SU(2) electrons at fillings 2/5, 4/5 and 11/10 of bilayer graphene's N = 2 Landau level, between two metal gates

Electrons with two degenerate flavours on the infinite plane are confined to bilayer graphene's N = 2 Landau level, with ν particles per flux quantum. Lengths are in magnetic lengths ℓ, and energies in e²/ℓ. Metal planes lie at distance 5 on both sides. The pair potential is v(r) = Σⱼ (−1)ʲ/√(r² + 100j²), summed over all integers j, with transform v̂(k) = 2π tanh(5k)/k. The level's form factor is F = 1 − (1/2)x + (1/16)x², with x = k². We bound ε, the least interaction energy per particle less the uniform mean field, over all flavour states, in this projected model.

Bounds are rounded outwards: lower ones and their terms down, and upper ones (the trial states' energies) up. Gaps and percentages come from the printed numbers.

The guiding centres Rⱼ have a structure factor s = ⟨|Σⱼ exp(ik·Rⱼ)|²⟩/N ≥ 0, averaged over angles and without the mean density's peak. Write x = k² and [f] = ∫s f exp(−x/2) dx. A particle has on average aₘ = 2ν − 2(−1)ᵐ + [Lₘ] ≥ 0 partners of relative angular momentum m, with Laguerre's Lₘ(x). Swapping a pair's flavours gives −(−1)ᵐ, so the SU(2) generators' structure factor, also nonnegative, has moments [Lₘ]′ = 3 − (3/2)aₘ for even m and −3 + (1/2)aₘ for odd m. Pairs of holes can't be negative in number either, so aₘ ≥ 12 − 12/ν for odd m and 4 − 4/ν for even m. With U = (1 − (1/2)x + (1/16)x²)² v̂/(4π), ε = ε₀ + [U]/2, where ε₀ = −½∫U exp(−x/2) dx = −0.30771, rounded down. Since s ≥ 0, any W ≤ U has [W] ≤ [U], and any Y ≥ 0 has [Y] ≥ 0. A certificate is a W whose moment the constraints bound from below. Interval arithmetic proves each inequality for all x > 0.

ν = 2/5.
W = 0.080895L₀ + 0.041515L₁ + 0.028725L₂ − 0.000005L₃ + 0.01185L₄ + 0.000935L₅ = 0.163915 − 0.151025x + 0.10916x²/2 − 0.056745x³/6 + 0.016525x⁴/24 − 0.000935x⁵/120 ≤ U
Y = 0.00003L₀ − 0.00001L₁ + 0.00001L₂ − 0.00001L₃ − 0.00001L₅ = 0.00001 + 0.00007x − 0.00012x²/2 + 0.00011x³/6 − 0.00005x⁴/24 + 0.00001x⁵/120 ≥ 0

x | 0.5 | 1 | 2 | 2.7 | 4 | 6.7 | 9.3 | 15
U | 0.4138 | 0.1582 | 0.0221 | 0.0034 | 0 | 0.0401 | 0.5053 | 7.383
W | 0.1009 | 0.0587 | 0.0153 | 0.0034 | −0.0039 | 0.0400 | 0.4814 | 7.201
Y | 0.00003 | 0.00004 | 0.00003 | 0.00002 | 0.0001 | 0.0002 | 0.0004 | 0.0072

So [W] − [Y]′ = 0.15784 − 0.32783ν + 0.08094a₀ + 0.04152a₁ + 0.02874a₂ + 0.01185a₄ + 0.00094a₅, and ε ≥ −0.3078 + 0.0133 = −0.2945.

ν = 4/5. No short certificate was found that gains much.

ν = 11/10. No short certificate was found that gains much.

Upper bounds come from Hartree–Fock states with full flavours and one partly filled. Uniform occupation f of a flavour gives its particles fε₀. Each crystal starts as named and is iterated towards self-consistency, which changes its pattern where marked. One crystal with nearly the same aₘ as another is left out.

State | ν = 2/5 | ν = 4/5 | ν = 11/10
uniform occupation | −0.123 | −0.2461 | −0.2825
stripes | −0.234 (period 4.4) | −0.2769 (period 5.2) | −0.2916 (period 6.5)
triangular Wigner crystal | −0.252 | −0.2861 (of holes) | −0.2944
triangular crystal of 2-particle bubbles | −0.236 | −0.2668 (of holes) | −0.2934 (relaxed to a honeycomb)
triangular crystal of 3-particle bubbles | −0.208 | – | –
triangular crystal of 4-particle bubbles | −0.176 | – | –

Optimized lower bounds follow, first from the pair constraints up to a given m, and last with one group of them left out.

Constraints | ν = 2/5 | ν = 4/5 | ν = 11/10 | Time
s ≥ 0 alone | −0.308 | −0.3078 | −0.3078 | –
m ≤ 1 | −0.308 | −0.3078 | −0.3078 | 0.03 s
m ≤ 3 | −0.304 | −0.3078 | −0.3078 | 0.05 s
m ≤ 5 | −0.295 | −0.3078 | −0.3078 | 0.05 s
m ≤ 7 | −0.295 | −0.3076 | −0.3077 | 0.06 s
m ≤ 11 | −0.295 | −0.3074 | −0.3077 | 0.1 s
m ≤ 15 | −0.294 | −0.3074 | −0.3076 | 0.2 s
m ≤ 19 | −0.294 | −0.3074 | −0.3076 | 0.2 s
m ≤ 19 without aₘ ≥ 0 | −0.308 | −0.3078 | −0.3076 | –
m ≤ 19 without the flavour channel | −0.294 | −0.3074 | −0.3076 | –
m ≤ 19 without hole pairs | – | – | −0.3078 | –

With gaps relative to the best trial energy:
At ν = 2/5, −0.294 ≤ ε ≤ −0.252 (17%); at maximal polarization, the pair constraints of the one partly filled flavour give no better bound.
At ν = 4/5, −0.3074 ≤ ε ≤ −0.2861 (7.4%); at maximal polarization, the pair constraints of the one partly filled flavour give ε ≥ −0.2909.
At ν = 11/10, −0.3076 ≤ ε ≤ −0.2944 (4.5%); at maximal polarization, the pair constraints of the one partly filled flavour give ε ≥ −0.2949.

The first amplitudes at the relaxations' optima are uncertified, and 0 means under 0.0005. They're left out for ν = 4/5 and ν = 11/10.

m | 0 | 1 | 2 | 3 | 4 | 5 | 6 | 7
pseudopotential Vₘ | 0.479 | 0.342 | 0.259 | 0.179 | 0.154 | 0.116 | 0.0945 | 0.0795
ν = 2/5: aₘ with pair constraints | 0 | 0 | 0 | 2.73 | 0 | 0.16 | 3.74 | 0.24
in the best trial state | 0 | 0.58 | 0 | 2.01 | 0 | 2.12 | 0 | 1.28